Inner projections for two particles on a 3-sphere, with inverse-quartic repulsion

Two spin-½ fermions on the surface of a 3-sphere in ℝ⁴ have H = −½(∇₁² + ∇₂²) + V, with V = 5/r⁴ along the chord r, for unit radius. E is the lowest level of symmetry ³D°, whose states are functions of r times (x₁y₂ − x₂y₁)(z₁ + z₂) + (x₁z₂ − x₂z₁)(y₁ + y₂).

Bounds are rounded outwards (lower ones down, upper ones up). Gaps come from the printed numbers.

Write the state as f(r) times the free state with orbital momenta 1 and 2. On f, H = 11/2 + K + V, and means ⟨…⟩ have the weight r⁴(4 − r²)^(5/2) on [0, 2]. Here Krᵏ = ¼k(k + 10) rᵏ − k(k + 3) rᵏ⁻², so Kr = −4/r + (11/4)r and Kr² = −10 + 6r². Its levels are 0, 6, 14, … ⟨Krᵏ⟩ = 0 and ⟨r⟩ = μ = (8192/2079)/π ≈ 1.254254 give ⟨r⁻¹⟩ = (11/16)μ, ⟨r²⟩ = 5/3, ⟨r³⟩ = (24/13)μ, ⟨r⁴⟩ = 10/3, ⟨r⁵⟩ = (256/65)μ, ⟨r⁶⟩ = 15/2, ⟨r⁷⟩ = (2048/221)μ and ⟨r⁸⟩ = 55/3.

Schwarz's inequality gives V ≥ |g⟩⟨g|/⟨g²/V⟩ for any g. Choosing g = (K − ε)f makes this weaker repulsion solvable: it lifts as many of K's levels above ε as the quadratic form G = ⟨fg⟩ + ⟨g²/V⟩ has negative directions. Try f = 1, with Kf = 0 and 1/V = r⁴/5:
⟨r⁴f²⟩ = ⟨r⁴⟩ = 10/3.
So G = (2/3)ε² − ε, negative from 0 to 1.500. Hence E − 11/2 ≥ 1.500.

At ε = 2.428, one level must be lifted:
f = 1 − 2.15r + 0.0486r²
g = 8.6/r − 2.914 − 0.6923r + 0.1735992r²
⟨fg⟩ ≈ ⟨8.6/r − 21.404 + 5.99076r + 1.520424r² − 0.4068841r³ + 0.008436921r⁴⟩ ≈ −4.85428
⟨g²/V⟩ ≈ ⟨14.792r² − 10.02416r³ − 0.6832328r⁴ + 1.404126r⁵ − 0.1064914r⁶ − 0.04807309r⁷ + 0.006027336r⁸⟩ ≈ 4.85369.
G ≈ −0.00059 < 0, so E − 11/2 ≥ 2.428. Bazley's projection on 1, 2, 4, 8 and 16 of K's eigenfunctions gives 1.500, 2.272, 2.4374, 2.43979 and 2.4404217.

Building f from the first n of 1, r, r², …, with Rayleigh–Ritz in the same, encloses E − 11/2. Gaps are relative to V's shift of this level, about 2.44.
n | lower | upper | gap | time
2 | 2.42 | 2.58 | 6.6% | 8 ms
3 | 2.428 | 2.478 | 2.0% | 10 ms
4 | 2.4349 | 2.4435 | 0.35% | 10 ms
6 | 2.4403 | 2.4414 | 0.045% | 20 ms
8 | 2.440359 | 2.440456 | 0.0040% | 30 ms
12 | 2.4404212 | 2.4404236 | 9.8×10⁻⁵% | 70 ms
16 | 2.440422676 | 2.440422752 | 3.1×10⁻⁶% | 0.10 s
So 7.940422676 ≤ E ≤ 7.940422752.